Squares of differential operators for a quartic dispersion

(a) On the line, with p = −i d/dx, let H = p⁴ − (1/2)p² + (1/2)x². Enclose E₀, the infimum of ⟨H⟩.
(b) As in (a), with H = p⁴ − (1/2)p² + x².
(c) As in (a), with H = p⁴ − (1/2)p² + 3x².

Bounds are rounded outwards (lower ones down, upper ones up). Gaps and percentages come from the rounded numbers as printed.

(a) H is real, so take ψ real. Products are reduced by parts: ∫fψψ′ = −½∫f′ψ², ∫fψ′ψ″ = −½∫f′ψ′² and ∫fψψ″ = ∫(½f″ψ² − fψ′²).

The squares
  ‖ψ″ + (1/2)ψ‖² = ⟨p⁴ − p² + 1/4⟩
  (1/2)‖ψ′ + xψ‖² = ⟨(1/2)p² + (1/2)x² − 1/2⟩
add up to ⟨H − 1/4⟩, so E₀ ≥ 1/4 = 0.25.

The state e^(−x²/3) has ⟨p⁴⟩ = 1/3, ⟨p²⟩ = 1/3 and ⟨x²⟩ = 3/4, so E₀ ≤ 1/3 − 1/6 + 3/8 = 13/24 < 0.5417.

The state (1 − x²/10)e^(−x²/5) has ⟨p⁴⟩ = 131/425, ⟨p²⟩ = 29/85 and ⟨x²⟩ = 155/204, so E₀ ≤ 131/425 − 29/170 + 155/408 = 5279/10200 < 0.5176.

So 0.2500 ≤ E₀ ≤ 0.5176, a gap of 46% of the height above the least value of H's Weyl symbol (0.577). Numerically (uncertified) E₀ ≈ 0.51478. On the same scale the lower bound misses it by 46%, and the upper bounds 0.5417 and 0.5176 by 4.7% and 0.49%.

(b) The squares
  ‖ψ″ + (1/2)ψ‖² = ⟨p⁴ − p² + 1/4⟩
  (1/2)‖ψ′ + (7/5)xψ‖² = ⟨(1/2)p² + (49/50)x² − 7/10⟩
  (1/50)‖xψ‖² = ⟨(1/50)x²⟩
add up to ⟨H − 9/20⟩, so E₀ ≥ 9/20 = 0.45.

The state e^(−x²/3) has ⟨p⁴⟩ = 1/3, ⟨p²⟩ = 1/3 and ⟨x²⟩ = 3/4, so E₀ ≤ 1/3 − 1/6 + 3/4 = 11/12 < 0.9167.

The state (1 − x²/8)e^(−x²/4) has ⟨p⁴⟩ = 131/272, ⟨p²⟩ = 29/68 and ⟨x²⟩ = 31/51, so E₀ ≤ 131/272 − 29/136 + 31/51 = 715/816 < 0.8763.

So 0.4500 ≤ E₀ ≤ 0.8763, a gap of 46% of the height above the least value of H's Weyl symbol (0.933). Numerically (uncertified) E₀ ≈ 0.87002. On the same scale the lower bound misses it by 45%, and the upper bounds 0.9167 and 0.8763 by 5.0% and 0.67%.

(c) The squares
  ‖ψ″ + (4/5)ψ‖² = ⟨p⁴ − (8/5)p² + 16/25⟩
  (11/10)‖ψ′ + (18/11)xψ‖² = ⟨(11/10)p² + (162/55)x² − 9/5⟩
  (3/55)‖xψ‖² = ⟨(3/55)x²⟩
add up to ⟨H − 29/25⟩, so E₀ ≥ 29/25 = 1.16.

The state e^(−x²/2) has ⟨p⁴⟩ = 3/4, ⟨p²⟩ = 1/2 and ⟨x²⟩ = 1/2, so E₀ ≤ 3/4 − 1/4 + 3/2 = 2.

The state (1 − x²/6)e^(−x²/3) has ⟨p⁴⟩ = 131/153, ⟨p²⟩ = 29/51 and ⟨x²⟩ = 31/68, so E₀ ≤ 131/153 − 29/102 + 93/68 = 1187/612 < 1.9396.

So 1.1600 ≤ E₀ ≤ 1.9396, a gap of 39% of the height above the least value of H's Weyl symbol (2.00). Numerically (uncertified) E₀ ≈ 1.93547. On the same scale the lower bound misses it by 39%, and the upper bounds 2.0000 and 1.9396 by 3.2% and 0.21%.